Order of two Bloch levels at X in a face-centred cubic lattice with space group Fm3̄c

A particle in the infinite continuum has H = −∇² + V, with

V = −1.5 C₁ − 8 C₂ + 1.5 C₃
C₁ = cos(2x + 2y) + cos(2x − 2y) + cyclic
C₂ = cos 2x cos 2y cos 2z
C₃ = cos 5x cos 3y cos z − cos 5x cos y cos 3z + cyclic

Lengths are in units of a/2π and energies of (2πħ/a)²/2m, for a cube of side a. Reciprocal vectors G = (h, j, l) have integer entries that are all even or all odd, and |G|² = h² + j² + l².

At Bloch vector k = (1, 0, 0), sector A is even under (x, y, z) → (−x, y, z), (x, z, y + π) and (x, y, −z). Sector B is even under (x, z, y + π) and (x, −y, z), and odd under (−x, y, z). Bound their lowest levels, E_A and E_B, and Δ = E_B − E_A. “+ cyclic” adds the two images, under x → y → z → x, of all the terms before it in its sum.

Bounds are rounded outwards (lower ones down, upper ones up), and each term in a sum's upper bound is rounded up. Percentages, and bounds on Δ for this V, come from the printed numbers.

Term by term V ≥ −(1.5×6 + 8×1 + 1.5×6) = −26, and subdividing the cell proves V ≥ v = −17.1.

Sector A has symmetrized waves of kinetic energy 1, 5, 9, …, of which eleven are needed.

function | kinetic energy t | mean square
f₁ = cos x | 1 | 1/2
f₂ = cos x cos 2y + cos x cos 2z | 5 | 1/2
f₃ = cos x cos 2y cos 2z | 9 | 1/8
f₄ = cos 3x cos 2y + cos 3x cos 2z | 13 | 1/2
f₅ = cos 3x cos 2y cos 2z | 17 | 1/8
f₆ = cos 4x cos 3y cos z − cos 4x cos y cos 3z | 26 | 1/4
f₇ = cos 2x cos 5y cos z − cos 2x cos y cos 5z | 30 | 1/4
f₈ = cos 5y cos 3z − cos 3y cos 5z | 34 | 1/2
f₉ = cos 2x cos 5y cos 3z − cos 2x cos 3y cos 5z | 38 | 1/4
f₁₀ = cos 4x cos 5y cos z − cos 4x cos y cos 5z | 42 | 1/4
f₁₁ = cos 6x cos 3y cos z − cos 6x cos y cos 3z | 46 | 1/4

C₁f₁ = f₂ + 2 f₃ + f₄
C₂f₁ = (1/2) f₃ + (1/2) f₅
C₃f₁ = (1/2) f₆ − (1/2) f₇ + (1/2) f₈ + (1/2) f₉ − (1/2) f₁₀ + (1/2) f₁₁
Vf₁ = −1.5 f₂ − 7 f₃ − 1.5 f₄ − 4 f₅ + 0.75 f₆ − 0.75 f₇ + 0.75 f₈ + 0.75 f₉ − 0.75 f₁₀ + 0.75 f₁₁

So f₁ has energy θ = 1, and squared couplings (after normalization) w₂ = 1.5² = 2.25, w₃ = 7²/4 = 12.25, w₄ = 1.5² = 2.25, w₅ = 4²/4 = 4, w₆ = 0.75²/2 = 0.28125, w₇ = 0.75²/2 = 0.28125, w₈ = 0.75² = 0.5625, w₉ = 0.75²/2 = 0.28125, w₁₀ = 0.75²/2 = 0.28125 and w₁₁ = 0.75²/2 = 0.28125. W = V − v is nonnegative with mean 17.1 in f₁, so Cauchy–Schwarz gives W ≥ |Wf₁⟩⟨Wf₁|/⟨f₁, Wf₁⟩ (Aronszajn). This rank-one term lifts the lowest level of −∇² + v from −16.1 to at least E, for any E between that and the next level, −12.1, at which Σ w/(t + v − E) ≤ 17.1²/(E + 16.1) − 17.1. At E = −12.15 the left side is 2.25/0.05 + 12.25/4.05 + 2.25/8.05 + 4/12.05 + 0.28125/21.05 + 0.28125/25.05 + 0.5625/29.05 + 0.28125/33.05 + 0.28125/37.05 + 0.28125/41.05 ≤ 45.000 + 3.025 + 0.280 + 0.332 + 0.014 + 0.012 + 0.020 + 0.009 + 0.008 + 0.007 = 48.707 and the right is at least 56.927, so E_A ≥ −12.15. V averages 0 in f₃, so f₁ + u f₃ has energy (1 − 3.5 u + 2.25 u²)/(1 + 0.25 u²), and u = 0.75 gives E_A ≤ −0.31.

Sector B starts at t = 1, 5, 9, …, of which ten are needed.

function | t | mean square
g₁ = sin x | 1 | 1/2
g₂ = sin x cos 2y + sin x cos 2z | 5 | 1/2
g₃ = sin x cos 2y cos 2z | 9 | 1/8
g₄ = sin 3x cos 2y + sin 3x cos 2z | 13 | 1/2
g₅ = sin 3x cos 2y cos 2z | 17 | 1/8
g₆ = sin 4x cos 3y cos z − sin 4x cos y cos 3z | 26 | 1/4
g₇ = sin 2x cos 5y cos z − sin 2x cos y cos 5z | 30 | 1/4
g₈ = sin 2x cos 5y cos 3z − sin 2x cos 3y cos 5z | 38 | 1/4
g₉ = sin 4x cos 5y cos z − sin 4x cos y cos 5z | 42 | 1/4
g₁₀ = sin 6x cos 3y cos z − sin 6x cos y cos 3z | 46 | 1/4

C₁g₁ = −g₂ + 2 g₃ + g₄
C₂g₁ = −(1/2) g₃ + (1/2) g₅
C₃g₁ = −(1/2) g₆ + (1/2) g₇ + (1/2) g₈ − (1/2) g₉ + (1/2) g₁₀
Vg₁ = 1.5 g₂ + g₃ − 1.5 g₄ − 4 g₅ − 0.75 g₆ + 0.75 g₇ + 0.75 g₈ − 0.75 g₉ + 0.75 g₁₀

Here θ = 1, and w₂ = 1.5² = 2.25, w₃ = 1²/4 = 0.25, w₄ = 1.5² = 2.25, w₅ = 4²/4 = 4, w₆ = 0.75²/2 = 0.28125, w₇ = 0.75²/2 = 0.28125, w₈ = 0.75²/2 = 0.28125, w₉ = 0.75²/2 = 0.28125 and w₁₀ = 0.75²/2 = 0.28125. Now W has mean 17.1, and E = −12.15 lies between −16.1 and −12.1. The sum is 2.25/0.05 + 0.25/4.05 + 2.25/8.05 + 4/12.05 + 0.28125/21.05 + 0.28125/25.05 + 0.28125/33.05 + 0.28125/37.05 + 0.28125/41.05 ≤ 45.000 + 0.062 + 0.280 + 0.332 + 0.014 + 0.012 + 0.009 + 0.008 + 0.007 = 45.724, against 17.1²/3.95 − 17.1 ≥ 56.927, so E_B ≥ −12.15. V averages 0.5 in g₂, so g₁ + u g₂ has energy (1 + 3 u + 5.5 u²)/(1 + u²), and u = −0.3 gives E_B ≤ 0.55.

So far −11.84 ≤ Δ ≤ 12.7, which leaves the order open. Now let P project on a sector's n functions of least kinetic energy, listed above or not. Ritz's upper bound ignores the rest. Schur's lower bound keeps the couplings to them, but lowers V to −17.1 among them. Aronszajn's lowers W = V + 17.1 ≥ 0 to WP(PWP)⁻¹PW, and also bounds the second level, which Temple's inequality needs.

sector | n | Ritz (upper) | Schur | Aronszajn | Temple | (upper − best lower)/splitting | time
A | 1 | 1.00 | −12.34 | −12.15 | no bound | 359% | 5 ms
A | 4 | −1.77 | −7.14 | −7.11 | no bound | 146% | 5 ms
A | 9 | −2.84 | −4.10 | −3.84 | −5.64 | 27% | 6 ms
A | 20 | −3.344 | −3.423 | −3.415 | −3.753 | 1.9% | 7 ms
A | 46 | −3.3963 | −3.3981 | −3.3981 | −3.4156 | 0.049% | 12 ms
A | 102 | −3.3977265 | −3.3977345 | −3.3977344 | −3.3978938 | 0.00022% | 36 ms
B | 1 | 1.00 | −12.28 | −12.15 | no bound | 359% | 4 ms
B | 4 | 0.53 | −5.01 | −4.50 | no bound | 137% | 4 ms
B | 9 | 0.304 | 0.221 | 0.225 | −0.071 | 2.2% | 5 ms
B | 22 | 0.279 | 0.264 | 0.264 | 0.164 | 0.41% | 7 ms
B | 49 | 0.27012 | 0.26995 | 0.26995 | 0.26689 | 0.0046% | 14 ms
B | 109 | 0.2699884 | 0.2699871 | 0.2699871 | 0.2699479 | 3.5×10⁻⁵% | 38 ms

Hence 3.6677136 ≤ Δ ≤ 3.6677228, and A is lower. Among all the levels at this k (uncertified), E_A is band 1 and E_B is band 3.

First-order perturbation theory gives Δ = 0, missing the splitting. Second order gives 1 − 2.25/4 − 12.25/8 − 2.25/12 − 4/16 − 0.28125/25 − 0.28125/29 − 0.5625/33 − 0.28125/37 − 0.28125/41 − 0.28125/45 ≈ −1.5900 for A, which is provably too high, by about 49% of |Δ|. For B it gives 1 − 2.25/4 − 0.25/8 − 2.25/12 − 4/16 − 0.28125/25 − 0.28125/29 − 0.28125/37 − 0.28125/41 − 0.28125/45 ≈ −0.0729, which is provably too low, by about 9.3% of |Δ|.

By Hellmann–Feynman, ⟨C⟩ is a level's slope in that term's amplitude. Every term has mean 0 in f₁ and g₁. The means in the converged states are uncertified, and the last column is proved.

term | mean in state A | in state B | Δ without the term
C₁ | 3.42 | 0.61 | [0.00505, 0.00506]
C₂ | 0.44 | 0.04 | [0.0174, 0.0175]
C₃ | −0.01 | −0.03 | [3.67, 3.68]